The order of the low levels of H₇⁵⁺ (centred octahedron, R = 2 bohr)

Two electrons move in the continuum around fixed nuclei: H(2) and H(3) are the poles of a regular octahedron and H(4), H(5), H(6) and H(7) go round its equator, all at a distance R from H(1) at its centre, where R = 2. In atomic units Ĥ = h₁ + h₂ + 1/r₁₂, with h = −∇²/2 − 1/r_H(1) − 1/r_H(2) − 1/r_H(3) − 1/r_H(4) − 1/r_H(5) − 1/r_H(6) − 1/r_H(7). Energies omit the nuclear repulsion, 6·1/2 + 12·1/2.828 + 3·1/4 ≈ 7.993. The point group is Oh, with H(1) at (0, 0, 0) and H(2) at (0, 2.00, 0) and the others placed by symmetry. Levels are numbered 1¹A₁g, 2¹A₁g, … in each sector. How much of their order can be proved?

Bounds are rounded outwards (lower ones down, upper ones up). Gaps come from the printed numbers.

The states of h below −1.47 are counted by the eigenvalues above 1 of its Birman–Schwinger kernel. Expanding that in 980 Sturmians, with a bound on the rest, shows that eigenvalue number 17 is at most 0.973, so there are only 16: 2×a₁g + 3×t₁u + eg + t₂g. Gaussian orbitals |i⟩ approximate those, and a₁g + t₂g + t₁u more allow for correlation. Bounds on their residuals prove h ≥ Σ eᵢ|i⟩⟨i| − 1.47(1 − P), where P projects on all 23. These are the main ones used below, with their radius about the centre of charge, their mean inverse distance from each kind of centre (which shows where they sit) and their e:

orbital | √⟨r²⟩ | ⟨1/r_H(1)⟩ | ⟨1/r_H(2)⟩ | e
1a₁g | 1.36 | 1.15 | 0.50 | −3.452
1t₁u | 2.01 | 0.59 | 0.50 | −2.683
1eg | 2.31 | 0.49 | 0.52 | −2.287
2a₁g | 2.30 | 0.86 | 0.45 | −2.254

Without repulsion a configuration has its bare energy, the sum of its e. A state with an electron outside P is only known to lie above −3.452 − 1.47 = −4.922, a ceiling on every bound from these orbitals. Bazley's projection restores part of the repulsion: by Cauchy–Schwarz, 1/r₁₂ is at least the operator that is (Q r₁₂ Q)⁻¹ on a set Q of configurations and 0 elsewhere, so that replacement lowers every level. Here Q holds all 529 products, and the true Ĥ in the same space gives upper bounds (24 s). Each gap is relative to the level's distance below the one-electron ion at −3.451.

level | leading configuration (uncertified) | its bare energy | lower | upper | gap
1¹A₁g | (1a₁g)² 94% | −3.452 − 3.452 = −6.904 | −6.269 | −6.238 | 1.1%
1³T₁u | 1a₁g 1t₁u 98% | −3.452 − 2.683 = −6.135 | −5.710 | −5.698 | 0.53%
1¹T₁u | 1a₁g 1t₁u 95% | −3.452 − 2.683 = −6.135 | −5.590 | −5.556 | 1.6%
1³Eg | 1a₁g 1eg over 99% | −3.452 − 2.287 = −5.739 | −5.334 | −5.303 | 1.7%
1¹Eg | 1a₁g 1eg 88% | −3.452 − 2.287 = −5.739 | −5.334 | −5.301 | 1.8%
1³A₁g | 1a₁g 2a₁g 99% | −3.452 − 2.254 = −5.706 | −5.288 | −5.269 | 1.0%
2¹A₁g | 1a₁g 2a₁g 85% | −3.452 − 2.254 = −5.706 | −5.170 | −5.092 | 4.8%
1¹T₂g | (1t₁u)² 68% | −2.683 − 2.683 = −5.366 | −5.003 | −4.994 | 0.58%
1³T₁g | (1t₁u)² 98% | −2.683 − 2.683 = −5.366 | −4.974 | −4.961 | 0.86%

The same calculation puts every other level at −4.922 or above, so exactly 2·1 + 1·2 + 3·3 + 1·6 + 2·9 = 37 states lie lower, counting each level's spin and spatial degeneracy. The proved order is 1¹A₁g < 1³T₁u < 1¹T₁u < {1³Eg, 1¹Eg} < 1³A₁g < 2¹A₁g < 1¹T₂g < 1³T₁g, with overlapping enclosures in braces.

Separate Temple–Lehmann bounds with correlated Gaussians narrow 1¹A₁g to [−6.243942, −6.243427], 1³T₁u to [−5.700605, −5.700259], 1¹T₁u to [−5.565039, −5.564376] and 2¹A₁g to [−5.141, −5.117].

Where one configuration makes up at least half of both a triplet and a singlet of the same symmetry, the best of these enclosures test Hund's rule. The means are those of the pure configuration in each spin:

configuration | levels | ⟨r₁₂⟩ | ⟨1/r₁₂⟩ | singlet − triplet | lower level
1a₁g 1t₁u | 1³T₁u, 1¹T₁u | 2.52, 2.00 | 0.453, 0.634 | [0.135220, 0.136229] | triplet
1a₁g 1eg | 1³Eg, 1¹Eg | 2.55, 2.49 | 0.441, 0.501 | [−0.031, 0.033] | undecided
1a₁g 2a₁g | 1³A₁g, 2¹A₁g | 2.53, 2.35 | 0.449, 0.661 | [0.128, 0.171] | triplet